The best shape of cluster for the spinless t–V model on a two-dimensional net with triangles, hexagons and three sites per cell at n = 1/2

Spinless fermions move on an infinite two-dimensional lattice with sites A, B and C in each cell. Each cell's bonds, with the far end's cell offset in brackets, are of three types:
  α: A–B, B–A(1,0)
  β: A–C, C–A(1,1)
  γ: A–A(1,1)
Coordination numbers are 6 for A, and 2 for B and C.

  H = Σ_bonds [−t T_ij + V q_i q_j],

with T_ij = c†_i c_j + h.c. and q_i = n_i − ½. Here t = 1 and V = 1. There are n = 1/2 fermions per site, or 3/2 per cell, and e is the ground-state energy per site.

Which of these clusters of seven sites gives the highest lower bound on e? Sites are named by position, so B10 is site B of cell (1,0).
  (a) A00 B00 A11 A22 A33 A44 C44
  (b) A00 B00 C00 A10 A21 B21 A31
  (c) C00 A01 B01 A11 A12 C12 A22
  (d) C00 A11 B12 A22 B22 A33 C33
  (e) A00 B00 A10 A11 C11 A22 C22
  (f) A00 B00 C00 A10 B10 C10 A21
  (g) A00 B00 C00 A10 A11 B11 A21
  (h) A00 B00 C00 A11 B11 C11 A22
  (i) A00 C00 B01 A11 B11 C11 A22

Bounds are rounded outwards (lower ones down, upper ones up), and a tiny safety margin can shift even round values. Gaps come from the printed numbers.

Averaging a ground state over the lattice's symmetries keeps its energy and gives equivalent terms equal means. So if a cluster operator h has the same total coefficient, for each type of term, as one cell of H − μ Σ q_i, then 3e = ⟨h⟩, which is at least the lowest level λ of h over all sectors of particle number. Each bound has its own best μ, and a cluster's means refer to a mixture of the lowest states of h with the right density. A cell has two α bonds, two β bonds and one γ bond, so with the sites numbered as listed, equal weights are:
cluster | bonds | shape | weight of a bond (α, β, γ) | of a site (A, B, C)
(a) | α 12, β 67, γ 13 34 45 56 | path | 2, 2, 1/4 | 1/5, 1, 1
(b) | α 12 24 56 67, β 13, γ 45 | path | 1/2, 2, 1 | 1/4, 1/2, 1
(c) | α 23 34, β 14 56, γ 25 47 | tree | 1, 1, 1/2 | 1/4, 1, 1/2
(d) | α 34 45, β 12 67, γ 24 46 | tree | 1, 1, 1/2 | 1/3, 1/2, 1/2
(e) | α 12 23, β 45 56 67, γ 14 46 | triangle, four dangling sites | 1, 2/3, 1/2 | 1/4, 1, 1/2
(f) | α 12 24 45, β 13 46 67, γ 47 | triangle, four dangling sites | 2/3, 2/3, 1 | 1/3, 1/2, 1/2
(g) | α 12 24 56 67, β 13 35, γ 15 47 | triangle, 6-ring | 1/2, 1, 1/2 | 1/4, 1/2, 1
(h) | α 12 45, β 13 34 46 67, γ 14 47 | two triangles, two dangling sites | 1, 1/2, 1/2 | 1/3, 1/2, 1/2
(i) | α 34 45, β 12 24 46 67, γ 14 47 | two triangles, two dangling sites | 1, 1/2, 1/2 | 1/3, 1/2, 1/2

Upper bounds come from trial states. Uncorrelated sites, filled at random, have energy 0. A Hartree–Fock state in a tripled cell (densities that differ by up to 0.58 on equivalent sites) gives e ≤ −0.7691. Separate strips holding 14/15 of the bonds, in matrix-product states of bond dimension 50, give e ≤ −0.7453. A gap is the distance from a lower bound to −0.7691, relative to the energy 0.7691 gained over the uncorrelated sites.

Each bound is at its best μ. N lists the particle numbers in one optimal mixture, with uncertified probabilities.
cluster | equal weights | optimized weights | gap | N | seconds
(a) | −1.8146 | −1.6999 | 121% | 2 (0.10), 3 (0.40), 4 (0.40), 5 (0.10) | 0.2
(b) | −1.5389 | −1.4286 | 86% | 3 (0.50), 4 (0.50) | 0.2
(c) | −1.3716 | −1.1823 | 54% | 2 (0.117), 3 (0.382), 4 (0.383), 5 (0.117), others (0.001) | 0.2
(d) | −1.4236 | −1.4236 | 85% | 3 (0.50), 4 (0.50) | <0.1
(e) | −1.2291 | −1.1660 | 52% | 3 (0.72), 4 (0.28) | 0.2
(f) | −1.1323 | −0.9984 | 30% | 3 (0.536), 4 (0.459), others (0.005) | 0.3
(g) | −1.1521 | −1.0901 | 42% | 3 (0.70), 4 (0.30) | 0.2
(h) | −1.1633 | −1.0033 | 30% | 2 (0.174), 3 (0.323), 4 (0.334), 5 (0.169) | 0.2
(i) | −1.0455 | −0.8164 | 6.2% | 2 (0.30), 3 (0.17), 4 (0.40), 6 (0.13) | 0.1

Cluster (i) is best either way. Reweighting helps (i) most, by 0.2291.

The weights of (a), at μ = 0, round to
  h = −2 T_12 − 2 T_67 − 0.5 T_13 − 0.5 T_56 + 2 q_1 q_2 + 2 q_6 q_7 + 0.5 q_1 q_3 + 0.5 q_5 q_6.
With 0, 1, 2, … fermions the lowest levels are about 1.25, −1.92, −5.100, −5.100, −5.100, −5.100, −1.92, 1.25. The proved minimum gives e ≥ −5.0996/3 ≥ −1.6999.

The weights of (f), at μ = −0.05, round to
  h = −T_24 − T_45 − 1.83 T_46 − 0.17 T_67 − T_47 + q_2 q_4 + q_4 q_5 + 1.27 q_4 q_6 + 0.73 q_6 q_7 + q_4 q_7 + 0.1 q_4 − 0.05 q_7 + 0.03 q_2 + 0.02 q_5 + 0.05 q_6.
The levels are about 1.17, −2.88, −2.995, −2.995, −2.995, −2.995, −2.80, 1.32. The proved minimum gives e ≥ −2.9953/3 ≥ −0.9985. A separate certificate, not shown, has less rounded coefficients, and its own minimum over all particle numbers gives −0.9984.

For (i), at μ = 0, h is the sum over rows of the coefficient times the average of the operators.
operators | equal share | mean at equal shares (uncertified) | optimized coefficient, rounded
T_ij on β bonds, total −2:
  T_12, T_67 | 1/2 | 0.96 | −0.02
  T_24, T_46 | 1/2 | 0.20 | −1.98
q_i q_j on β bonds, total 2:
  q_1 q_2, q_6 q_7 | 1/2 | −0.23 | 0.39
  q_2 q_4, q_4 q_6 | 1/2 | −0.01 | 1.61
q_i on A, total 0:
  q_1, q_7 | 2/3 | −0.02 | −0.02
  q_4 | 1/3 | −0.02 | 0.02
The terms that leave no choice add −2(T_34 + T_45)/2 − (T_14 + T_47)/2 + 2(q_3 q_4 + q_4 q_5)/2 + (q_1 q_4 + q_4 q_7)/2.
The levels are about 1.25, −2.432, −2.446, −2.450, −2.449, −2.442, −2.457, 1.25. The proved minimum gives e ≥ −2.4566/3 ≥ −0.8189. A separate certificate with less rounded coefficients gives −0.8164. Equal weights let ⟨T_12⟩ exceed ⟨T_24⟩ by 0.76, and the optimum brings both to about 0.44.

The gap 0.0473 of (i) splits among the terms of H by the difference of their uncertified means:
term | coefficient per site | mean in the bound | in the best trial state | part of the gap
T_ij on α bonds | −2/3 | 0.4734 | 0.4395 | 0.0226
T_ij on β bonds | −2/3 | 0.4437 | 0.4531 | −0.0063
T_ij on γ bonds | −1/3 | 0.2117 | 0.2398 | −0.0094
q_i q_j on α bonds | 2/3 | −0.1064 | −0.0748 | 0.0211
q_i q_j on β bonds | 2/3 | −0.0931 | −0.0582 | 0.0233
q_i q_j on γ bonds | 1/3 | −0.0044 | −0.0165 | −0.0040

Two shapes can share H, each adding its own λ. Pairing (i) with (a), (b), (c), (d), (e), (f), (g) or (h) gains nothing at this precision.

Result: −0.8164 ≤ e ≤ −0.7691, a gap of 6.2%. The lower bound comes from the separate certificate for cluster (i).

With V set to zero, the optimized bounds become (a) −1.3744, (b) −1.1872, (c) −1.0001, (d) −1.1719, (e) −0.9984, (f) −0.8727, (g) −0.9426, (h) −0.8499 and (i) −0.7072, so the lead is unchanged.